Consistent marginals for the spin-½ compass–Heisenberg two-leg ladder with off-diagonal exchange

Each cell n ∈ ℤ has spins aₙ and bₙ of length ½ (ħ = 1), and

H = Σₙ [aₙ·aₙ₊₁ + bₙ·bₙ₊₁ + aˣₙaˣₙ₊₁ + bˣₙbˣₙ₊₁ + 0.25 aₙ·bₙ + aᶻₙbᶻₙ + 0.5 (aᶻₙaˣₙ₊₁ + aˣₙaᶻₙ₊₁ + bᶻₙbˣₙ₊₁ + bˣₙbᶻₙ₊₁)].

Bound the ground-state energy per cell, e, by requiring a cluster's density matrix to look translation invariant.

Gaps and percentages come from the printed, rounded numbers, unless stated otherwise.

On the consecutive sites b₁, a₂, b₂, a₃, b₃, a₄ (written b₁…a₄), sharing each term equally among its copies gives

K = (1/2) (a₂·a₃ + a₃·a₄ + b₁·b₂ + b₂·b₃ + aˣ₂aˣ₃ + aˣ₃aˣ₄ + bˣ₁bˣ₂ + bˣ₂bˣ₃ + aᶻ₂bᶻ₂ + aᶻ₃bᶻ₃) + (1/8) (a₂·b₂ + a₃·b₃) + (1/4) (aᶻ₂aˣ₃ + aˣ₂aᶻ₃ + aᶻ₃aˣ₄ + aˣ₃aᶻ₄ + bᶻ₁bˣ₂ + bˣ₁bᶻ₂ + bᶻ₂bˣ₃ + bˣ₂bᶻ₃),

whose translates add up to H. The lowest of the 64 levels of K is −1.50685. So e ≥ −1.5069 (bounds are verified and rounded outwards). Averaged over translations, the true state has the same reduced density matrix (marginal) on b₁…a₃ and b₂…a₄, and minimizing ⟨K⟩ under that condition raises the bound to −1.4624. To see what matters, each row below requires one more operator to have the same mean on all its copies in the cluster. Each was picked for its gain and simplicity, from up to 13 tried at that step.

operator | copies' means in the previous optimal density matrix | e ≥ | part of the full gain so far | lost if only this row is dropped (from unrounded values)
bᶻₙaᶻₙ₊₁ | 0.113, 0.068, 0.113 | −1.4997 | 16% | 43%
bᶻₙaˣₙ₊₁ | 0.080, 0.051, 0.098 | −1.4961 | 24% | 40%
bˣₙaˣₙ₊₁ | 0.137, 0.095, 0.139 | −1.4872 | 44% | 40%
bˣₙaᶻₙ₊₁ | 0.124, 0.051, 0.112 | −1.4703 | 82% | 41%
bʸₙaʸₙ₊₁ | 0.035, 0.009, 0.035 | −1.4680 | 87% | 6%
aᶻₙaᶻₙ₊₁ | −0.156, −0.142 | −1.4675 | 89% | 1%

The multipliers of these conditions add terms that cancel between translates. Rounded, they give the certificate

K′ = 0.5 a₂·a₃ + 0.5 a₃·a₄ + 0.5 b₁·b₂ + 0.5 b₂·b₃ + 0.5 aˣ₂aˣ₃ + 0.5 aˣ₃aˣ₄ + 0.5 bˣ₁bˣ₂ + 0.5 bˣ₂bˣ₃ + 0.125 a₂·b₂ + 0.125 a₃·b₃ + 0.5 aᶻ₂bᶻ₂ + 0.5 aᶻ₃bᶻ₃ + 0.25 (aᶻ₂aˣ₃ + aˣ₂aᶻ₃) + 0.25 (aᶻ₃aˣ₄ + aˣ₃aᶻ₄) + 0.25 (bᶻ₁bˣ₂ + bˣ₁bᶻ₂) + 0.25 (bᶻ₂bˣ₃ + bˣ₂bᶻ₃) + 0.28 bᶻ₁aᶻ₂ − 0.56 bᶻ₂aᶻ₃ + 0.28 bᶻ₃aᶻ₄ + 0.1 bᶻ₁aˣ₂ − 0.32 bᶻ₂aˣ₃ + 0.22 bᶻ₃aˣ₄ + 0.28 bˣ₁aˣ₂ − 0.56 bˣ₂aˣ₃ + 0.28 bˣ₃aˣ₄ + 0.2 bˣ₁aᶻ₂ − 0.3 bˣ₂aᶻ₃ + 0.1 bˣ₃aᶻ₄ + 0.06 bʸ₁aʸ₂ − 0.12 bʸ₂aʸ₃ + 0.06 bʸ₃aʸ₄ − 0.06 aᶻ₂aᶻ₃ + 0.06 aᶻ₃aᶻ₄.

The lowest of the 64 levels of K′ is −1.4699. So e ≥ −1.4699. The last row's −1.4675 uses the multipliers before rounding, and the full −1.4624 uses all the conditions, in separate certificates.

Matrix-product states of bond dimension χ give e ≤ −1.312 (χ = 2), −1.389 (χ = 4) and −1.392 (χ = 8 to 32). The best product state found has −1.217, so the correlation energy is about 0.175. The table's three lower bounds impose no condition, equal means for the terms of H, and equal marginals. The gap from the third to −1.392 is given relative to the correlation energy.

best cluster tried of each length | states | no condition | terms of H | marginals | gap | time
a₁…b₂ | 16 | −2.038 | −2.038 | −2.038 | 369% | 0.02 s
a₁…a₃ | 32 | −1.739 | −1.737 | −1.733 | 195% | 0.03 s
b₁…a₄ | 64 | −1.5069 | −1.504 | −1.4624 | 40% | 0.06 s
a₁…a₄ | 128 | −1.509 | −1.468 | −1.458 | 38% | 0.3 s
a₁…b₄ | 256 | −1.539 | −1.459 | −1.458 | 38% | 5 s

Hence −1.458 ≤ e ≤ −1.392. The lower bound comes from the marginals on a₁…a₄, by a separate certificate that is not printed. On a₁…b₄, operators outside H close 1% of the gap left at −1.459.

uncertified mean (a selection) | optimum on 6 spins | on 8 | trial state
aₙ·aₙ₊₁ | −0.446 | −0.448 | −0.381
bₙ·bₙ₊₁ | −0.446 | −0.448 | −0.381
aˣₙaˣₙ₊₁ | −0.181 | −0.181 | −0.175
bˣₙbˣₙ₊₁ | −0.181 | −0.181 | −0.175
aₙ·bₙ | −0.203 | −0.188 | −0.265
aᶻₙbᶻₙ | −0.083 | −0.081 | −0.091
aᶻₙaˣₙ₊₁ + aˣₙaᶻₙ₊₁ | −0.074 | −0.072 | −0.124
bᶻₙbˣₙ₊₁ + bˣₙbᶻₙ₊₁ | −0.074 | −0.072 | −0.124

The optimum has entropy 1.76 bits on b₁…a₄ but 2.13 on b₁…a₃, a drop that no translation-invariant state can have. On a₁…b₄ the drop is 1.8 bits.

With coefficient g on O = aᶻₙaˣₙ₊₁ + aˣₙaᶻₙ₊₁ + bᶻₙbˣₙ₊₁ + bˣₙbᶻₙ₊₁, equal marginals within a₁…a₄ and freshly optimized trial states with χ ≤ 16 give:

g | e ≥ | e ≤ | product state | gap | ⟨O⟩ at the optimum | in the trial state
0.25 | −1.431 | −1.340 | −1.114 | 40% | −0.071 | −0.163
0.5 | −1.458 | −1.392 | −1.217 | 38% | −0.145 | −0.248
0.75 | −1.504 | −1.462 | −1.333 | 33% | −0.220 | −0.307
1 | −1.568 | −1.545 | −1.453 | 25% | −0.293 | −0.353
1.5 | −1.7441 | −1.7397 | −1.6978 | 11% | −0.403 | −0.420